A random-field ferromagnet on the triangular lattice, repeating every 16 sites

The infinite triangular lattice consists of the integer points (x, y), with metric R² = x² + xy + y². Spins σ = ±1 have H = −Σ J σσ′ − Σ η σ, with bonds on the pairs at R² = 1. The couplings have periods (4,0) and (0,4). Counting x from 0 along each row, the rows y = 0 to 3 of a cell are abcd, efgh, ijkl, mnop. Two letters name a bond, which may cross into the next cell. Unless listed, J = 1 and η = 0.

Sample 1: η = −3 on f; η = 3 on l; η = −4 on b, p; η = 5 on o; η = −6 on c; η = 6 on d.
Sample 2: η = −1 on j; η = 1 on c; η = 2 on a; η = −3 on m; η = 4 on d, h; η = −5 on f; η = −6 on n, p; η = 6 on i.
Sample 3: η = −1 on o; η = −2 on b, j; η = −3 on c; η = 3 on m; η = −4 on d, f; η = 4 on e; η = 5 on k; η = 6 on l.
Sample 4: η = 1 on n; η = 2 on m; η = −3 on a; η = 3 on e; η = 4 on k; η = −5 on b.

Bound each sample's ground-state energy per cell, E₀, over all configurations of the infinite lattice.

Per cell, E = −S + 2W, where S is the sum of the strengths |J| and |η|, and W is that sum over the broken (positive) terms. A path of bonds between opposite fields, written [a…b], must break a bond or an end's field. If such paths are weighted so that those through each term add to at most its strength, their total weight is at most W. Those tried here repeat no letter and have at most 6 terms.

Sample 1 has S = 79. Its shortest candidates have 3 terms ([bo], [cd], [co], [dp], [lp], [op]), and the best weights give W ≥ 6. Breaking bo, cd, co, dp, lp, op in every cell would pay for these, but gives [bno] no break. Allowing up to 4, 5 terms (30, 132 candidates) gives 12, 14.
The certificate puts weight 1 on [bo], [co], [cd], [dp], [lp], [op], [bno], [bad], [cgd], [dmp], [fil], [fel], [behd], [fjko]. So E₀ ≥ −79 + 2·14 = −51.
Setting σ = +1 only on d breaks ad, cd, dg, dh, dm, dp, l, o (a single letter is a field), so W = 14 and E₀ = −51. The shortest paths proved 43% of W.

Sample 2 has S = 86. Its shortest candidates have 3 terms ([am], [an], [cf], [cp], [dm], [dp], [fi], [ij], [im], [ip]), and the best weights give W ≥ 9. Breaking am, an, dm, dp, fi, ij, im, ip, c in every cell would pay for these, but gives [aef] no break. Allowing up to 4, 5 terms (60, 290 candidates) gives 16, 17.
The certificate puts weight 1 on [an], [cp], [dp], [dm], [fi], [im], [ip], [ij], [abn], [dcf], [fgh], [fei], [hlp], [ham], [hkn], [dgjf], [ilon]. So E₀ ≥ −86 + 2·17 = −52.
Setting σ = −1 on the whole cell breaks a, c, d, h, i, so W = 17 and E₀ = −52. The shortest paths proved 53% of W. A ground state can break terms with spare strength only at zero density, and here these are ad, ae, bc, be, bf, bo, cg, co, dh, eh, el, gk, jk, jm, jn, kl, ko, mn, mp, op, n, p.

Sample 3 has S = 82. Its shortest candidates have 3 terms ([be], [dm], [ef], [jk], [jm], [ko], [lo]), and the best weights give W ≥ 6. Breaking be, dm, ef, jk, jm, o in every cell would pay for these, but gives [bnk] no break. Allowing up to 4, 5 terms (55, 294 candidates) gives 15, 16.
The certificate puts weight 1 on [be], [dm], [ef], [jk], [ko], [bnk], [col], [cpl], [dhk], [dpm], [dae], [eif], [fjm], [fgk], [jil], [cghl]. So E₀ ≥ −82 + 2·16 = −50.
Setting σ = +1 on the whole cell breaks b, c, d, f, j, o, so W = 16 and E₀ = −50. The shortest paths proved 38% of W. Strength is spare on ab, ah, am, an, bc, bf, bo, cd, cf, dg, eh, el, gj, im, ip, jn, kl, mn, no, op, l.

Sample 4 has S = 66. Its shortest candidates have 3 terms ([ae], [am], [an], [be], [bn]), and the best weights give W ≥ 4. Breaking ae, am, be, n in every cell would pay for these, but gives [ank] no break. Allowing up to 4 terms (21 candidates) gives 8.
The certificate puts weight 1 on [ae], [bn], [be], [ahk], [adm], [bfe], [bok], [bam]. So E₀ ≥ −66 + 2·8 = −50.
Setting σ = +1 on the whole cell breaks a, b, so W = 8 and E₀ = −50. The shortest paths proved 50% of W.

All this took 2 s.